Three particles on a line with contact forces, of masses 1, 1 and 2

In the 1D continuum (ħ = 1), three particles with masses 1, 1 and 2 have
H = p₁²/2 + p₂²/2 + p₃²/4 − 3δ(x₁₂) − 4δ(x₁₃) − δ(x₂₃).
E is the bottom of the spectrum at zero total momentum, with no exchange symmetry imposed. Here xᵢⱼ = xᵢ − xⱼ.

Final and intermediate bounds are rounded outwards (lower ones down, upper ones up). Percentage gaps come from the printed bounds.

1. Pairs. If the momentum k is conjugate to a separation x, the lowest level of ak² − gδ(x) is −g²/(4a). A sum of such terms is at least the sum of their minima, and repulsions can be dropped. If each particle splits its kinetic energy equally among its pairs, they get a = 1/2, 3/8, 3/8, and E ≥ −(9/(1/2) + 16/(3/8) + 1/(3/8))/4 = −95/6 ≥ −15.84.

2. Better shares. Each of these momenta is conjugate to its pair's separation, and is squared using p₁ + p₂ + p₃ = 0:
k₁₂ = 0.28p₁ − 0.72p₂, k₁₂² = 0.28p₁² + 0.72p₂² − 0.2016p₃²
k₁₃ = p₁/2 − p₃/2, k₁₃² = p₁²/2 − p₂²/4 + p₃²/2
k₂₃ = 0.8p₂ − p₃/5, k₂₃² = −0.16p₁² + 0.8p₂² + p₃²/5
The kinetic energy is at least 0.685k₁₂² + 0.687k₁₃² + 0.222k₂₃², term by term:
p₁²: 0.28·0.685 + (1/2)·0.687 − 0.16·0.222 ≤ 1/2
p₂²: 0.72·0.685 − (1/4)·0.687 + 0.8·0.222 ≤ 1/2
p₃²: −0.2016·0.685 + (1/2)·0.687 + 0.2·0.222 ≤ 1/4
So E ≥ −(9/0.685 + 16/0.687 + 1/0.222)/4 ≥ −10.24.

3. Local energy. The kinks of ψ = exp(−(1/6)(9|x₁₂| + 16|x₁₃| + 4|x₂₃|)) cancel every δ. With the particles in a given order, ψ decays along each gap at a rate that sums the coefficients across it. Let Q = Σ (change of rate at a particle)²/(its mass). With rates in units of 1/6, Hψ/ψ = −(1/72)Q. Up to symmetry the orders are
123: rates 25, 20; Q = 25² + 5² + 20²/2 = 850
132: rates 25, 13; Q = 25² + 12²/2 + 13² = 866
213: rates 13, 20; Q = 13² + 7² + 20²/2 = 418
By Barta's inequality the worst order, 132, gives E ≥ −(1/72)·866 = −433/36 ≥ −12.03.

4. The same ψ as a trial state. An order's weight is its relative multiplicity (1 unless marked) over the product of its rates:
Σ weights = 1/500 + 1/325 + 1/260 = 29/3250 ≤ 0.0089231,
Σ weights·Q = 850/500 + 866/325 + 418/260 = 1941/325 ≥ 5.9723,
so E ≤ −(1/72)·5.9723/0.0089231 ≤ −9.29.

Result: −10.24 ≤ E ≤ −9.29. Relative to the trial state's total binding, 9.29, the gaps are 70.5% (equal shares), 10.2% (tuned shares) and 29.5% (local energy). Orders equivalent to 132 hold 34.5% of ψ², and those equivalent to 213, with the largest weight, hold 43.1%.

The same argument bounds each pair of fragments. Their largest Q add up to one of these values, each shown for one split:
23 and 1: 4² + 4²/2 = 24
13 and 2: 16² + 16²/2 = 384
12 and 3: 9² + 9² = 162
So the break-up threshold is at least −(1/72)·384 ≥ −5.34, and the cluster is bound by at least 3.95.

Second case. Three particles with masses 2, 1 and 1 have
H = p₁²/4 + p₂²/2 + p₃²/2 − δ(x₁₂) − 3δ(x₁₃) − 2δ(x₂₃).

1. Pairs. If each particle splits its kinetic energy equally among its pairs, they get a = 3/8, 3/8, 1/2, and E ≥ −(1/(3/8) + 9/(3/8) + 4/(1/2))/4 = −26/3 ≥ −8.667.

2. Better shares. Each of these momenta is conjugate to its pair's separation, and is squared using p₁ + p₂ + p₃ = 0:
k₁₂ = p₁/4 − 3p₂/4, k₁₂² = p₁²/4 + 3p₂²/4 − 3p₃²/16
k₁₃ = 0.45p₁ − 0.55p₃, k₁₃² = 0.45p₁² − 0.2475p₂² + 0.55p₃²
k₂₃ = 0.7p₂ − 0.3p₃, k₂₃² = −0.21p₁² + 0.7p₂² + 0.3p₃²
The kinetic energy is at least 0.308k₁₂² + 0.674k₁₃² + 0.622k₂₃², term by term:
p₁²: (1/4)·0.308 + 0.45·0.674 − 0.21·0.622 ≤ 1/4
p₂²: (3/4)·0.308 − 0.2475·0.674 + 0.7·0.622 ≤ 1/2
p₃²: −(3/16)·0.308 + 0.55·0.674 + 0.3·0.622 ≤ 1/2
So E ≥ −(1/0.308 + 9/0.674 + 4/0.622)/4 ≥ −5.758.

3. Local energy. The kinks of ψ = exp(−(1/3)(2|x₁₂| + 6|x₁₃| + 3|x₂₃|)) cancel every δ. With rates in units of 1/3, Hψ/ψ = −(1/18)Q. Up to symmetry the orders are
123: rates 8, 9; Q = 8²/2 + 1² + 9² = 114
132: rates 8, 5; Q = 8²/2 + 3² + 5² = 66
213: rates 5, 9; Q = 5² + 4²/2 + 9² = 114
By Barta's inequality a worst order, 123, gives E ≥ −(1/18)·114 = −19/3 ≥ −6.334.

4. The same ψ as a trial state.
Σ weights = 1/72 + 1/40 + 1/45 = 11/180 ≤ 0.061112,
Σ weights·Q = 114/72 + 66/40 + 114/45 = 173/30 ≥ 5.7666,
so E ≤ −(1/18)·5.7666/0.061112 ≤ −5.242.

Result: −5.758 ≤ E ≤ −5.242. Relative to the trial state's total binding, 5.242, the gaps are 65.3% (equal shares), 9.8% (tuned shares) and 20.8% (local energy). Orders equivalent to 123 hold 22.7% of ψ², and those equivalent to 132, with the largest weight, hold 40.9%.

The same argument bounds each pair of fragments. Their largest Q add up to one of these values, each shown for one split:
23 and 1: 3² + 3² = 18
13 and 2: 6²/2 + 6² = 54
12 and 3: 2²/2 + 2² = 6
So the break-up threshold is at least −(1/18)·54 = −3, and the cluster is bound by at least 2.242.